Casimir inequalities for the spin-½ Heisenberg dimer–plaquette chain

Each cell n ∈ ℤ has spins aₙ, bₙ, cₙ and dₙ of length ½ (ħ = 1), and

H = Σₙ [2 (aₙ·bₙ + aₙ·cₙ + bₙ·dₙ + cₙ·dₙ) + 3 bₙ·cₙ + dₙ·aₙ₊₁].

Bound the ground-state energy per cell, e, in exact rationals by adding angular momenta.

Bounds and percentage ranges are rounded outwards (lower ends down, upper ends up). The gap and percentages come from the printed bounds.

Averaged over n, let x = ⟨aₙ·bₙ + aₙ·cₙ + bₙ·dₙ + cₙ·dₙ⟩/4, y = ⟨bₙ·cₙ⟩ and z = ⟨dₙ·aₙ₊₁⟩, so that e = 8x + 3y + z. A block here is two groups of spins, with one coupling inside each and one between them. The pairs in a group of total length A add up to [A(A + 1) − Σs(s + 1)]/2, and groups of lengths A ≥ B have a scalar product in [−B(A + 1), AB]. A block's lowest level, averaged over its images under the lattice's symmetries, is a linear inequality on the means, and a linear program combines these.

Single bonds give x ≥ −3/4, y ≥ −3/4 and z ≥ −3/4, so e ≥ −6 − 9/4 − 3/4 = −9.

Blocks of three spins:
- a₁·(b₁ + c₁) ≥ −½×(1 + 1), so x ≥ −1/2 (the last optimum had −3/4).
- (a₁ + b₁ + c₁)² ≥ 3/4 (spin ½ or more) puts its three pairs' sum at or above (3/4 − 3×3/4)/2, so 2x + y ≥ −3/4 (was −9/4).
- d₁·(c₁ + a₂) ≥ −½×(1 + 1), so x + z ≥ −1 (was −3/2).
Then e = x + 3(2x + y) + (x + z) ≥ −1/2 − 9/4 − 1 = −15/4 = −3.75. An optimal point is x = −1/2, y = 1/4, z = −1/2.

Blocks of four spins:
- d₁·(b₁ + c₁ + a₂) ≥ −½×(3/2 + 1), so 2x + z ≥ −5/4 (was −3/2).
Then e = 3(2x + y) + (2x + z) ≥ −9/4 − 5/4 = −7/2 = −3.5. An optimal point is x = −1/4, y = −1/4, z = −3/4. Such blocks of five or six gain nothing in x, y and z alone.

All two-group blocks of up to six among seven consecutive spins (ordered a₁, b₁, c₁, d₁, a₂, …), with 11 unknowns, stay at −7/2.

From above, take products of blocks in which two groups at full length are coupled to their least total spin. The projection theorem gives the moments, and a bond between blocks has their product. Periods of 1 and 2 cells were searched.
- Single spins, repeated every two cells: point a₁, d₁, b₂, c₂ up and b₁, c₁, a₂, d₂ down. Then x = −1/4, y = 1/4 and z = −1/4, so e ≤ −3/2 = −1.5.
- Pairs, repeated every cell: couple b₁ with c₁ to a singlet, so that ⟨b₁·c₁⟩ = −3/4; likewise d₁ with a₂. Then x = 0, y = −3/4 and z = −3/4, so e ≤ −3.
- Up to five spins, repeated every cell: couple a₁ + d₁ (spin 1) with b₁ + c₁ (spin 1) to a singlet, so that, for example, ⟨a₁·b₁⟩ = −1/2. Then x = −1/2, y = 1/4 and z = 0, so e ≤ −13/4 = −3.25.

Numerically, weighted clusters of 13 spins certify e ≥ −3.29146 (2 s for the best cluster tried), and a matrix-product state of bond dimension 32 certifies e ≤ −3.29098 (0.8 s). The gap between the rational bounds −7/2 and −13/4 is 0.250, about 7.6% of |e| ≈ 3.29098. By the numerical bounds, the rational lower bound's own error is 83 to 84% of that gap.

The matrix-product state has x = −0.4944, y = 0.2500 and z = −0.0856 (uncertified). Its excess over −7/2 is the sum of each inequality's slack times its multiplier:

inequality | slack | multiplier | product
2x + y ≥ −3/4 | 0.0112 | 3 | 0.0336
2x + z ≥ −5/4 | 0.1756 | 1 | 0.1756

These products, from the rounded means, add up to 0.2092.

With coupling J on the z bonds, e = 8x + 3y + Jz. The inequalities above give:

J | optimal x, y, z | e ≥
0 to 1 | −1/2, 1/4, −1/4 | −13/4 − (1/4)J
1 to 12 | −1/4, −1/4, −3/4 | −11/4 − (3/4)J